Which occupied and virtual blocks of T1 and T2 matter: 8 electrons in 7 orbitals of the molecule CC1=CCO1

The molecule C₄H₆O (SMILES CC1=CCO1, with its heavy atoms numbered from the left). Bond lengths in Å: C2–C3 1.34; C4–O 1.44; C2–O 1.39. We keep 8 electrons in 7 localized RHF/6-31G orbitals, and freeze the other 30. Filled in the mean field: 1 = σ(C2–O), 2 = σ(C4–O), 3 = p(O), 4 = π(C2–C3). Empty: 5 = π*(C2–C3), 6 = σ*(C4–O), 7 = σ*(C2–O).

H = Σ h_pq E_pq + ½ Σ (pq|rs)(E_pq E_rs − δ_qr E_ps), where E_pq = a_p†a_q + b_p†b_q, and a and b annihilate up and down electrons. Our bounds are for this finite model, defined by these rounded integrals, with h_pq = h_qp, (pq|rs) = (qp|rs) = (rs|pq) and all others zero. Repulsion integrals under 12 were replaced by their mean field. All energies are in millihartree.
h11 = −4763, h22 = −4503, h33 = −4206, h44 = −2704, h55 = −2561, h66 = −3170, h77 = −3403, h12 = −387, h16 = 42, h17 = 511, h26 = 673, h27 = 70, h34 = −140, h35 = 313, h45 = −318, h67 = 13
(11|11) = 810, (11|22) = 555, (11|33) = 630, (11|44) = 357, (11|55) = 414, (11|66) = 476, (11|77) = 698, (22|22) = 780, (22|33) = 617, (22|44) = 288, (22|55) = 315, (22|66) = 663, (22|77) = 490, (33|33) = 740, (33|44) = 282, (33|55) = 326, (33|66) = 522, (33|77) = 547, (44|44) = 457, (44|55) = 458, (44|66) = 280, (44|77) = 384, (55|55) = 492, (55|66) = 300, (55|77) = 447, (66|66) = 645, (66|77) = 426, (77|77) = 677
(12|12) = 33, (13|13) = 55, (15|15) = 14, (16|16) = 21, (17|17) = 183, (23|23) = 49, (26|26) = 179, (27|27) = 21, (35|35) = 34, (36|36) = 22, (37|37) = 24, (45|45) = 135, (47|47) = 14, (57|57) = 25, (67|67) = 14
(11|12) = 41, (11|17) = −88, (11|26) = −143, (11|27) = −28, (11|34) = 25, (11|35) = −50, (11|45) = 94, (22|12) = 44, (22|16) = −27, (22|17) = −135, (22|26) = −97, (22|35) = −76, (22|45) = 20, (33|12) = 27, (33|17) = −163, (33|26) = −170, (33|35) = −104, (33|45) = 45, (33|67) = −13, (44|12) = 15, (44|17) = 61, (44|27) = −13, (44|35) = 35, (55|12) = 13, (55|17) = 69, (55|26) = −17, (55|27) = −15, (55|35) = 30, (55|45) = 25, (66|12) = 25, (66|16) = −21, (66|17) = −107, (66|26) = −14, (66|35) = −57, (77|12) = 25, (77|17) = −16, (77|26) = −118, (77|27) = −22, (77|34) = 24, (77|35) = −30, (77|45) = 110
(12|16) = −23, (12|17) = −12, (12|26) = −13, (12|27) = −22, (12|67) = 17, (13|23) = 24, (13|37) = −27, (13|57) = 20, (14|57) = 14, (15|47) = 12, (15|57) = 15, (16|27) = 16, (16|67) = −15, (17|26) = 75, (17|35) = 57, (17|45) = 37, (23|36) = −27, (26|35) = 41, (26|45) = −26, (27|67) = −15, (34|45) = 26, (47|57) = 17

We want the energy E of the lowest singlet to within 1.5, using only some blocks of the three-index conditions. A block takes each factor from one class of the mean field's orbitals: occupied (o), {1,2,3,4}; virtual (v), {5,6,7}. The variational 2-RDM (two-electron reduced density matrix) lower bound, or bootstrap, is a semidefinite program. Its unknowns are the one- and two-body moments (expectation values), and it minimizes ⟨H⟩ under conditions that the true state meets. The moments that it finds, the minimizer, need not be those of any state. They can be taken real, and averaged over spin rotations and the changes of orbitals' signs that leave H unchanged. We start with the sum rules ⟨N⟩ = 8, ⟨E_pq N⟩ = 8⟨E_pq⟩ and ⟨S²⟩ = 0, and with ⟨O†O⟩ ≥ 0 for every O that removes two electrons (the P condition), adds two (Q) or moves one (G). At each step we try further conditions, shortlist them, and from that list keep the cheapest that meets the target, or else the cheapest that gains at least three quarters as much as the best. A new block can be a matrix of its own, or share one with other blocks, which adds the entries between them. If it joins the last matrix that we kept, we count only the rise in cost.

For orbital 1, say, α1 = a1†a1, β1 = b1†b1, α1′ = 1 − α1, n1 = E11, m1 = 2 − n1, S1 is its spin, and z1 and d1 project on zero and double occupation. A configuration lists the number of electrons in each orbital. The upper bound comes from a truncated configuration-interaction (CI) trial state, here multireference CISD (up to two electrons moved from 2222000, 2220200 or 2022020), at −18999.99. Its main configurations, with their weights rounded down, are 2222000 94.3%, 2220200 2.9%, 2022020 0.79%, 0222002 0.59%, 1212101 0.28%, 1122011 0.24%. We build several such states with the help of full CI, which is affordable here, and pick one with a small error. Full CI also guides the search, by showing how much is left to gain. Numbers are computed in floating point unless they are called proved. Proved bounds are rounded outwards. Unproved energies and gains can be off by 1 in their last digit, as we round them so that they add up. Working uses the printed numbers, an expectation value given without working uses the unrounded moments, and a 0 may be a small number rounded.

Step 1. P, Q and G give −19005.97, which leaves a gap of 5.98. We show a few of the moments, rounded, in units of 10⁻⁴. We mostly pick ones that differ a lot from the trial state's, or that a test below depends on.
moment | meaning | trial state | minimizer
m1m4 | holes in σ(C2–O) times holes in π(C2–C3) | 24 | 173
m4n5 | holes in π(C2–C3) times electrons in π*(C2–C3) | 1232 | 1302
m4n6 | holes in π(C2–C3) times electrons in σ*(C4–O) | 24 | 291
m4n7 | holes in π(C2–C3) times electrons in σ*(C2–O) | 26 | 154
n5n6 | electrons in π*(C2–C3) times electrons in σ*(C4–O) | 42 | 271
E71² | a pair from σ(C2–O) to σ*(C2–O) | −1568 | −1711
E71E53 | electrons from σ(C2–O) to σ*(C2–O) and from p(O) to π*(C2–C3) | −1051 | −1207
Against the trial state, the minimizer changes the terms of H that move no electrons by +8.4. Among the others, it saves most on moving a pair from σ(C2–O) to σ*(C2–O) (−2.6), then two electrons from σ(C2–O) and p(O) to π*(C2–C3) and σ*(C2–O) (−1.8), then two electrons from σ(C2–O) and π(C2–C3) to π*(C2–C3) and σ*(C2–O) (−1.3).
With K = n5 + n6 + n7 electrons excited, ⟨K(K − 1)⟩/⟨K⟩ would be 1 for double excitations alone. It is 1.04 in the trial state and 1.77 in the minimizer, whose excitations come in larger bunches.

To find the numbered tests, we scan thousands of simple three-index inequalities at the minimizer, and pick a few that it breaks, favouring short ones with a large estimated gain.

Erdahl's T1 condition is ⟨O†O + OO†⟩ ≥ 0 for any sum O of products of three annihilators. The three-body terms cancel.
(1) This tests the spins and occupations of π(C2–C3), π*(C2–C3) and σ*(C2–O) with the T1 operators u = b4a5a7 and v = a4b5a7, writing (u,v) for ⟨u†v + vu†⟩.
(u,u) = ⟨β4α5α7 + β4′α5′α7′⟩ = ⟨½ m4 − ¼ m4n5 − ¼ m4n7 + ¼ n5n7 − ⅓ S4·S5 − ⅓ S4·S7 + ⅓ S5·S7⟩ = ½(660) − ¼(1302) − ¼(154) + ¼(107) − ⅓(−11) − ⅓(18) + ⅓(−14) = −14.25, which is already impossible
(v,v) = ⟨α4β5α7 + α4′β5′α7′⟩ = ⟨½ m4 − ¼ m4n5 − ¼ m4n7 + ¼ n5n7 − ⅓ S4·S5 + ⅓ S4·S7 − ⅓ S5·S7⟩ = ½(660) − ¼(1302) − ¼(154) + ¼(107) − ⅓(−11) + ⅓(18) − ⅓(−14) ≈ 7.1
(u,v) = ⟨−a4†b5†b4a5⟩ = ⟨⅔ S4·S5⟩ = ⅔(−11) ≈ −7.3
For O = 2u + v, (O,O) = 4(−14.25) + 7.1 + 4(−7.3) ≈ −79, which is impossible. The trial state gives 43.

T2 is like T1, but for products of a creator followed by two annihilators.
(2) This tests the amplitude for moving a pair from σ(C2–O) to π(C2–C3) with the T2 operators u = b1†a4a5, v = b1†a1a7 and w = b4†a1a5.
(u,u) = ⟨β1′α4α5 + β1α4′α5′⟩ = ⟨½ m4 − ¼ m1m4 + ¼ m1n5 − ¼ m4n5 + ⅓ S1·S4 + ⅓ S1·S5 + ⅓ S4·S5⟩ = ½(660) − ¼(173) + ¼(132) − ¼(1302) + ⅓(−16) + ⅓(8) + ⅓(−11) ≈ −12.1, which is already impossible
(v,v) = ⟨α1β1′α7 + α1′β1α7′⟩ = ⟨½ m1 − z1 + ⅔ S1·S7⟩ = ½(237) − 80 + ⅔(−45) = 8.5
(w,w) = ⟨α1β4′α5 + α1′β4α5′⟩ = ⟨½ m1 − ¼ m1m4 − ¼ m1n5 + ¼ m4n5 + ⅓ S1·S4 + ⅓ S1·S5 + ⅓ S4·S5⟩ = ½(237) − ¼(173) − ¼(132) + ¼(1302) + ⅓(−16) + ⅓(8) + ⅓(−11) ≈ 361
(u,v) = ⟨a1†a7†a5a4⟩ = ⟨⅙ E14E75 − ⅙ E74E15⟩ = ⅙(−6) − ⅙(−3) = −0.5
(u,w) = ⟨−a4†b4†b1a1⟩ = ⟨−½ E41²⟩ = −½(76) = −38
(v,w) = ⟨−a7†b4†b1a5⟩ = ⟨−⅓ E41E75 − ⅙ E71E45⟩ = −⅓(−248) − ⅙(108) ≈ 65
For O = 6u − 3v + w, (O,O) = 36(−12.1) + 9(8.5) + 361 − 36(−0.5) + 12(−38) − 6(65) ≈ −826, which is impossible. The trial state gives 443.

A condition's cost is its number of Lagrange multipliers: one for an equation or inequality, and r(r + 1)/2 for each spin block with r rows, which makes 3724 for P, Q and G. Its least eigenvalue is that of its matrix at the current minimizer, in the moments' units, with a row for each distinct product of operators. Its gain is the rise in the bound when we add it and solve again.
condition | cost | least eigenvalue | gain
T1 on ooo | 220 | 9515 | 0.00
T1 on oov | 1347 | −25 | 1.10
T1 on ovv | 744 | −36 | 0.97
T1 on vvv | 37 | 9504 | 0.00
T2 on o†oo | 2380 | −12 | 0.01
T2 on o†ov | 5832 | −40 | 1.64
T2 on o†vv | 744 | 9457 | 0.00
T2 on v†oo | 1347 | 9456 | 0.00
T2 on v†ov | 3294 | −25 | 1.09
T2 on v†vv | 423 | 16 | 0.00
We keep T2 on o†ov, and the gap falls to 4.34.

Step 2.
moment | meaning | trial state | minimizer
m1n7 | holes in σ(C2–O) times electrons in σ*(C2–O) | 324 | 376
m4n6 | holes in π(C2–C3) times electrons in σ*(C4–O) | 24 | 133
n5n6 | electrons in π*(C2–C3) times electrons in σ*(C4–O) | 42 | 146
E31² | a pair from σ(C2–O) to p(O) | 26 | 40
E71E53 | electrons from σ(C2–O) to σ*(C2–O) and from p(O) to π*(C2–C3) | −1051 | −1224
⟨K(K − 1)⟩/⟨K⟩ is 1.40, against 1.04 in the trial state.

(3) This tests the amplitude for moving a pair from σ(C2–O) to σ(C4–O) with the T1 operators u = a1b1a7, v = a2b2a7 and w = a3b3a7.
(u,u) = ⟨α1β1α7 + α1′β1′α7′⟩ = ⟨½ n7 + z1 − ½ m1n7⟩ = ½(237) + 69 − ½(376) = −0.5, which is already impossible
(v,v) = ⟨α2β2α7 + α2′β2′α7′⟩ = ⟨½ n7 + z2 − ½ m2n7⟩ = ½(237) + 90 − ½(85) = 166
(w,w) = ⟨α3β3α7 + α3′β3′α7′⟩ = ⟨½ n7 + z3 − ½ m3n7⟩ = ½(237) + 21 − ½(70) = 104.5
(u,v) = ⟨a2†b2†b1a1⟩ = ⟨½ E21²⟩ = ½(44) = 22
(u,w) = ⟨a3†b3†b1a1⟩ = ⟨½ E31²⟩ = ½(40) = 20
(v,w) = ⟨a3†b3†b2a2⟩ = ⟨½ E32²⟩ = ½(52) = 26
For O = 7u − v − w, (O,O) = 49(−0.5) + 166 + 104.5 − 14(22) − 14(20) + 2(26) = −290, which is impossible. The trial state gives 125.

(4) This tests a diagonal element of T2 on σ(C4–O), π*(C2–C3) and σ*(C4–O), with u = b5†a2a6.
(u,u) = ⟨α2β5′α6 + α2′β5α6′⟩ = ⟨½ n6 + ¼ m2n5 − ¼ m2n6 − ¼ n5n6 + ⅓ S2·S5 + ⅓ S2·S6 + ⅓ S5·S6⟩ = ½(269) + ¼(78) − ¼(433) − ¼(146) + ⅓(−2) + ⅓(−40) + ⅓(−10) ≈ −8.1, which is impossible. The trial state gives 5.6.

From here on we list a block on its own only if its least eigenvalue is negative, and among the six lowest for single blocks. We try only a few shared matrices: up to five that add a block to the last matrix that we kept and, from step 3, up to two that pair new blocks of the other type, T1 or T2. Where there are more to choose from, we compare their least eigenvalues, and favour low ones. We solve with 14 conditions, and list 8.
condition | cost | least eigenvalue | gain
T1 on oov | 1347 | −9.8 | 0.34
T1 on ovv | 744 | −7.0 | 0.15
T2 on v†ov | 3294 | −15 | 0.35
T2 on o†ov and o†oo in one matrix | 9676 | −14 | 0.24
T2 on o†ov and o†vv in one matrix | 4776 | −2.3 | 0.08
T2 on o†ov and v†oo in one matrix | 6819 | −18 | 1.07
T2 on o†ov and v†ov in one matrix | 11934 | −17 | 0.83
T2 on o†ov and v†vv in one matrix | 3447 | −19 | 0.95
We keep T2 on o†ov and v†vv in one matrix, and the gap falls to 3.39.

Step 3.
moment | meaning | trial state | minimizer
m3n5 | holes in p(O) times electrons in π*(C2–C3) | 92 | 176
m4n6 | holes in π(C2–C3) times electrons in σ*(C4–O) | 24 | 115
n5n6 | electrons in π*(C2–C3) times electrons in σ*(C4–O) | 42 | 126
E43n5 | an electron from p(O) to π(C2–C3), times electrons in π*(C2–C3) | 161 | 196
E71E53 | electrons from σ(C2–O) to σ*(C2–O) and from p(O) to π*(C2–C3) | −1051 | −1244
⟨K(K − 1)⟩/⟨K⟩ is 1.30, against 1.04 in the trial state.

(5) This tests the amplitude for moving a pair from π(C2–C3) to π*(C2–C3) with the T1 operators u = a3a5b5, v = a4a5b5 and w = a3a4b4.
(u,u) = ⟨α3α5β5 + α3′α5′β5′⟩ = ⟨½ m3 + d5 − ½ m3n5⟩ = ½(124) + 325 − ½(176) = 299
(v,v) = ⟨α4α5β5 + α4′α5′β5′⟩ = ⟨½ m4 + d5 − ½ m4n5⟩ = ½(662) + 325 − ½(1293) = 9.5
(w,w) = ⟨α3α4β4 + α3′α4′β4′⟩ = ⟨1 − ½ m3 − m4 + z4 + ½ m3m4⟩ = 10000 − ½(124) − 662 + 310 + ½(70) = 9621
(u,v) = ⟨−a4†a3 + a4†a3α5 + a4†a3β5⟩ = ⟨−½ E43 + ½ E43n5⟩ = −½(95) + ½(196) = 50.5
(u,w) = ⟨a5†b5†b4a4⟩ = ⟨½ E54²⟩ = ½(−3430) = −1715
(v,w) = ⟨−a5†b5†b4a3⟩ = ⟨−½ E53E54⟩ = −½(459) = −229.5
For O = 6u − 4v + w, (O,O) = 36(299) + 16(9.5) + 9621 − 48(50.5) + 12(−1715) − 8(−229.5) = −631, which is impossible. The trial state gives 218.

(6) This tests the amplitude for moving an electron from σ(C2–O) to σ(C4–O) with the T2 operators u = b5†a2a6, v = b5†a1a6 and w = b5†a6a7.
(u,u) = ⟨α2β5′α6 + α2′β5α6′⟩ = ⟨½ n6 + ¼ m2n5 − ¼ m2n6 − ¼ n5n6 + ⅓ S2·S5 + ⅓ S2·S6 + ⅓ S5·S6⟩ = −5, which is already impossible
(v,v) = ⟨α1β5′α6 + α1′β5α6′⟩ = ⟨½ n6 + ¼ m1n5 − ¼ m1n6 − ¼ n5n6 + ⅓ S1·S5 + ⅓ S1·S6 + ⅓ S5·S6⟩ = 106
(w,w) = ⟨β5′α6α7 + β5α6′α7′⟩ = ⟨½ n5 − ¼ n5n6 − ¼ n5n7 + ¼ n6n7 + ⅓ S5·S6 + ⅓ S5·S7 + ⅓ S6·S7⟩ = 337
(u,v) = ⟨−a2†a1β5 + a2†a1α6⟩ = ⟨−⅓ E21n5 + ⅙ E21n6 − ⅙ E51E25 − ⅙ E61E26⟩ = 14
(u,w) = ⟨a7†a2β5 − a7†a2α6⟩ = ⟨⅓ E72n5 − ⅙ E72n6 + ⅙ E52E75 + ⅙ E62E76⟩ = 19
(v,w) = ⟨a7†a1β5 − a7†a1α6⟩ = ⟨⅓ E71n5 − ⅙ E71n6 + ⅙ E51E75 + ⅙ E61E76⟩ = −14
For O = 17u − 2v − w, (O,O) = 289(−5) + 4(106) + 337 − 68(14) − 34(19) + 4(−14) = −2338, which is impossible. The trial state gives 1511.

We solve with 14 conditions, and list 9.
condition | cost | least eigenvalue | gain
T1 on oov | 1347 | −4.8 | 0.07
T1 on ovv | 744 | −0.93 | 0.01
T2 on v†ov | 3294 | −7.6 | 0.08
T2 on o†ov, v†vv and o†oo in one matrix | 11620 | −14 | 0.34
T2 on o†ov, v†vv and o†vv in one matrix | 5856 | −1.7 | 0.12
T2 on o†ov, v†vv and v†oo in one matrix | 8277 | −24 | 0.89
T2 on o†ov, v†vv and v†ov in one matrix | 14202 | −12 | 0.68
T1 on ooo and ovv in one matrix | 1732 | −16 | 0.49
T1 on oov and ovv in one matrix | 4035 | −13 | 0.55
The last addition has cut the gain of T1 on ovv from 0.15 to 0.01. We keep T2 on o†ov, v†vv and v†oo in one matrix, and the gap falls to 2.50.

Step 4.
moment | meaning | trial state | minimizer
m3 | holes in p(O) | 80 | 110
n5 | electrons in π*(C2–C3) | 702 | 744
z3 | p(O) empty | 8 | 16
S3·S5 | spin correlation of p(O) and π*(C2–C3) | −41 | −50
E71E53 | electrons from σ(C2–O) to σ*(C2–O) and from p(O) to π*(C2–C3) | −1051 | −1169
Against the trial state, the minimizer changes the terms of H that move no electrons by +6.55. Among the others, it saves most on moving two electrons from σ(C2–O) and p(O) to π*(C2–C3) and σ*(C2–O) (−1.34), then an electron from σ(C2–O) to σ*(C2–O) (−1.29), then two electrons from σ(C2–O) and σ(C4–O) to σ*(C4–O) and σ*(C2–O) (−0.79).

(7) This tests the amplitude for moving an electron from p(O) to π(C2–C3) with the T2 operators u = b3†a3a5, v = b4†a3a4 and w = b4†a3a5.
(u,u) = ⟨α3β3′α5 + α3′β3α5′⟩ = ⟨½ m3 − z3 + ⅔ S3·S5⟩ = ½(110) − 16 + ⅔(−50) ≈ 5.7
(v,v) = ⟨α3α4β4′ + α3′α4′β4⟩ = ⟨½ m4 − z4 + ⅔ S3·S4⟩ = ½(656) − 305 + ⅔(−9) = 17
(w,w) = ⟨α3β4′α5 + α3′β4α5′⟩ = ⟨½ m3 − ¼ m3m4 − ¼ m3n5 + ¼ m4n5 + ⅓ S3·S4 + ⅓ S3·S5 + ⅓ S4·S5⟩ = ½(110) − ¼(34) − ¼(136) + ¼(1277) + ⅓(−9) + ⅓(−50) + ⅓(−15) ≈ 307
(u,v) = ⟨−a5†b4†b3a4⟩ = ⟨⅙ E53m4 − ⅓ E54E43⟩ = ⅙(12) − ⅓(−18) = 8
(u,w) = ⟨b4†b3α3′ − b4†b3α5⟩ = ⟨½ E43m3 − ⅓ E43n5 − ⅙ E53E45⟩ = ½(16) − ⅓(192) − ⅙(−87) = −41.5
(v,w) = ⟨−a5†a4α3′ + a5†a4β4′⟩ = ⟨½ E54m4 − ⅙ E54m3 − ⅙ E53E34⟩ = ½(−43) − ⅙(20) − ⅙(−2) = −24.5
For O = 8u − 2v + w, (O,O) = 64(5.7) + 4(17) + 307 − 32(8) + 16(−41.5) − 4(−24.5) ≈ −82, which is impossible. The trial state gives 57.

We solve with 12 conditions, and list 6.
condition | cost | least eigenvalue | gain
T1 on oov | 1347 | −0.20 | 0.00
T2 on o†ov, v†vv, v†oo and o†oo in one matrix | 15124 | −7.1 | 0.48
T2 on o†ov, v†vv, v†oo and o†vv in one matrix | 7800 | −2.9 | 0.14
T2 on o†ov, v†vv, v†oo and v†ov in one matrix | 18306 | −10 | 0.68
T1 on oov and ovv in one matrix | 4035 | −9.7 | 0.25
T1 on ooo and ovv in one matrix | 1732 | −1.8 | 0.03
We keep T2 on o†ov, v†vv, v†oo and v†ov in one matrix, and the gap falls to 1.82.

Step 5.
moment | meaning | trial state | minimizer
m3 | holes in p(O) | 80 | 101
n5 | electrons in π*(C2–C3) | 702 | 731
n7 | electrons in σ*(C2–O) | 205 | 223
E71 | an electron from σ(C2–O) to σ*(C2–O) | 62 | 29
E71E53 | electrons from σ(C2–O) to σ*(C2–O) and from p(O) to π*(C2–C3) | −1051 | −1152

We solve with 10 conditions, and list 4.
condition | cost | least eigenvalue | gain
T2 on o†ov, v†vv, v†oo, v†ov and o†oo in one matrix | 20596 | −4.7 | 0.72
T2 on o†ov, v†vv, v†oo, v†ov and o†vv in one matrix | 10824 | −2.2 | 0.17
T1 on oov and ovv in one matrix | 4035 | −0.87 | 0.00
T1 on ooo and ovv in one matrix | 1732 | −0.22 | 0.00
We keep T2 on o†ov, v†vv, v†oo, v†ov and o†oo in one matrix, and the gap falls to 1.10.

T2′ extends T2 by letting each of its two squares add its own single annihilators, on any of the same orbitals, to O.
These five additions cost 56458, and meet the target. For comparison, P, Q and G would leave 2.56 with all of T1 at a cost of 6958, or 0.91 with all of T2′ at a cost of 74781.

For the conditions that we kept, the Lagrange multipliers write H as a constant plus terms with nonnegative expectation values (a sum-of-squares certificate, too long to print). Rounding them and the trial state, checking in exact arithmetic and rounding the result outwards proves −19001.09 ≤ E ≤ −18999.98.
Evaluating the certificate in the trial state shows where the remaining gap is, rounded so as to add up: 0.06 in Q, 0.26 in G and 0.78 in T2 on o†ov, v†vv, v†oo, v†ov and o†oo in one matrix. The other condition has under 0.01. Full CI gives −19000.71, so 0.72 of the gap is the trial state's own error.